Bounds on ground-state correlations in the Hubbard model on the zigzag ladder at n = 1

Spin-½ electrons move on an infinite one-dimensional lattice. The bonds are of two types:
  α (first neighbours): j–(j+1), with t = 1
  β (second neighbours): j–(j+2), with t = 0.3
Each site has four bonds.

  H = −Σ_bonds t T_ij + Σ_sites U d_i,

with T_ij = Σ_σ (c†_iσ c_jσ + h.c.), n_i = n_i↑ + n_i↓ and d_i = n_i↑ n_i↓. Here U = 3. There is n = 1 electron per site, and e is the ground-state energy per site. What can be proved about ⟨d_0⟩ and ⟨T_01⟩ and about other local means, in any ground state averaged over the translations and point symmetries of H?

Bounds and proved ranges are rounded outwards (lower ends down, upper ends up), and a tiny safety margin can shift even round values. Percentages and ratios come from the printed numbers.

Averaging also over spin rotations changes none of the means bounded here. The state's expectation values (moments) have the given density, and obey four more kinds of constraint. Minimizing and maximizing a mean over all symmetric moments that do so is a semidefinite program, whose dual certifies the range.

Positivity: ⟨O†O⟩ ≥ 0 for every O on one bond, and for all linear combinations of the following. Operators are taken from windows: those of radius 0 to 2, counted in bonds, around the site 0 hold 1, 5 and 9 sites. The largest supplies c_i; b_i. That of radius 1 supplies S_i; {n_i, n_i²}; c_i c_i; c†_i c_j; c_i c_j; ñ_i c_j; S_i c_j; c†_i c_j c_j; S_i S_j; S_i c_l; ñ_i c_l. Here a pair i, j is a bond; l is two bonds from i; ñ_i = n_i − 1; b_iσ = (2n_i,−σ − 1)c_iσ; S is the spin. Adjoints and all spin components are included. Positivity is also imposed for all O on the sites 0 1 2 3. These involve 729 moments and give e ≥ −0.7219.

Energy: a ground state lies below every trial state. Uncorrelated sites, filled at random so as to minimize just the on-site terms, have energy 0. A Hartree–Fock state in a doubled cell (local spins up to 0.31, hardly any net spin) gives e ≤ −0.5950. Matrix-product states of bond dimension 16, 40 and 100 give e ≤ −0.6886, −0.6914 and −0.6916. So the moments' energy is held below −0.6916.

Stationarity: ⟨[H, O]⟩ = 0 for every number-conserving O. A search among O of low degree gave twelve independent equations with no new moments, raising the bound to −0.7216. Examples follow. We write P_ij = c†_i↑ c†_i↓ c_j↓ c_j↑ + h.c., X_ij = Σ_σ (c†_iσ c_jσ + h.c.) n_i,−σ, Y_ij = Σ_σ (c†_iσ c_jσ + h.c.)(n_i,−σ − n_j,−σ)², S_ij = ½ c†_i σ c_j + h.c. (σ being the Pauli matrices) and R_kij = c†_k↑ c†_k↓ (c_i↓ c_j↑ + c_j↓ c_i↑) + h.c.
O = Σ_σ n_i,−σ c†_iσ c_jσ − h.c., with i = 3, j = 2, gives after merging equivalent terms
  4⟨d_2⟩ − ⟨n_2 n_3⟩ + 4⟨S_2·S_3⟩ + 2⟨P_23⟩ + 0.3⟨X_23⟩ + 1.5⟨Y_23⟩ + ⟨X_13⟩ + 0.3⟨X_03⟩ − 0.15⟨n_1 T_23⟩ − 0.5⟨n_2 T_13⟩ + 0.6⟨S_1·S_23⟩ + 2⟨S_2·S_13⟩ + 0.3⟨R_123⟩ + ⟨R_213⟩ − 0.15⟨n_3 T_25⟩ + 0.6⟨S_3·S_25⟩ + 0.3⟨R_325⟩ = 0.
Without stationarity, the moments found at the lowest and highest ⟨d_0⟩ make it −0.62 and 0.56.
O = Σ_σ n_i,−σ c†_iσ c_jσ − h.c., with i = 4, j = 2, gives after merging equivalent terms
  1.2⟨d_2⟩ + ⟨X_23⟩ − 0.3⟨n_2 n_4⟩ + 1.2⟨S_2·S_4⟩ + 0.6⟨P_24⟩ + 1.5⟨Y_24⟩ + ⟨X_14⟩ + 0.3⟨X_04⟩ − 0.5⟨n_2 T_34⟩ + 2⟨S_2·S_34⟩ + ⟨R_234⟩ − 0.5⟨n_4 T_25⟩ + 2⟨S_4·S_25⟩ + ⟨R_425⟩ − 0.15⟨n_4 T_26⟩ + 0.6⟨S_4·S_26⟩ + 0.3⟨R_426⟩ = 0.

Stability: the state is a ground state of H − μN for some chemical potential μ, so ⟨O†[H − μN, O]⟩ ≥ 0. This is imposed for linear combinations of one-site operators from the window of radius 1. Since μ is unknown, they have to conserve N. For Hermitian O it is the sum rule ⟨[O, [H, O]]⟩ ≥ 0:
  O = d_0 gives 2⟨X_01⟩ + 0.6⟨X_02⟩ ≥ 0;
  O = n_0 gives 2⟨T_01⟩ + 0.6⟨T_02⟩ ≥ 0.

The table has the proved ranges as constraints are added, and then as some are weakened again.
constraints | ⟨d_0⟩ | ⟨T_01⟩ | seconds
single bonds and energy | 0.0098 to 0.4164 | 0.481 to 2.000 | 0.1
positivity and energy | 0.0909 to 0.1806 | 0.953 to 1.232 | 9
+ stationarity | 0.1172 to 0.1627 | 1.025 to 1.176 | 7
+ stability | 0.1172 to 0.1627 | 1.025 to 1.176 | 6
all four, with the mean-field ceiling −0.5950 | 0.0936 to 0.1952 | 0.812 to 1.185 | 7
no energy ceiling | 0.0000 to 0.5001 | −0.067 to 1.185 | 6
no energy ceiling and no stability | 0.0000 to 0.5001 | −1.185 to 1.185 | 6
For ⟨d_0⟩, stationarity narrows the range by 49%. With no ceiling it is 11 times as wide. For ⟨T_01⟩, stationarity narrows the range by 46%. With no ceiling it is 8.3 times as wide, and there stability cuts 47% of the range.

With all constraints, the proved ranges are these, beside uncertified values.
mean | bonds apart | proved range | best trial state | mean field
⟨d_0⟩ | 0 | 0.1172 to 0.1627 | 0.1335 | 0.1536
⟨T_01⟩ | 1 | 1.025 to 1.176 | 1.089 | 1.056
⟨T_02⟩ | 1 | −0.037 to 0.176 | 0.012 | 0.000
⟨T_04⟩ | 2 | −0.233 to 0.147 | −0.002 | 0.000
⟨T_03⟩ | 2 | −0.493 to −0.147 | −0.275 | −0.192
⟨S_0·S_1⟩ | 1 | −0.325 to −0.221 | −0.279 | −0.201
⟨S_0·S_2⟩ | 1 | −0.032 to 0.128 | 0.072 | 0.098
⟨S_0·S_4⟩ | 2 | −0.204 to 0.148 | 0.042 | 0.097
⟨S_0·S_3⟩ | 2 | −0.236 to 0.045 | −0.071 | −0.100
⟨n_0 n_2⟩ | 1 | 0.955 to 1.016 | 0.988 | 0.992
⟨n_0 n_1⟩ | 1 | 0.864 to 0.910 | 0.890 | 0.861
⟨n_0 n_3⟩ | 2 | 0.920 to 1.060 | 0.994 | 0.995
⟨n_0 n_4⟩ | 2 | 0.892 to 1.090 | 0.998 | 0.999
⟨P_01⟩ | 1 | 0.095 to 0.131 | 0.109 | 0.139
⟨P_02⟩ | 1 | −0.041 to 0.013 | −0.012 | −0.008
⟨P_04⟩ | 2 | −0.164 to 0.144 | −0.002 | −0.001

The sign of the spin correlation is antiferromagnetic for ⟨S_0·S_1⟩, and left open for ⟨S_0·S_2⟩, ⟨S_0·S_4⟩ and ⟨S_0·S_3⟩. The ranges prove, for instance, ⟨S_0·S_2⟩ > ⟨S_0·S_1⟩, ⟨n_0 n_2⟩ > ⟨n_0 n_1⟩ and ⟨P_01⟩ > ⟨P_02⟩. They exclude the mean-field value of ⟨S_0·S_1⟩, ⟨n_0 n_1⟩ and ⟨P_01⟩. The energy itself is known to 4.3% of the 0.6916 gained over the uncorrelated sites: −0.7216 ≤ e ≤ −0.6916.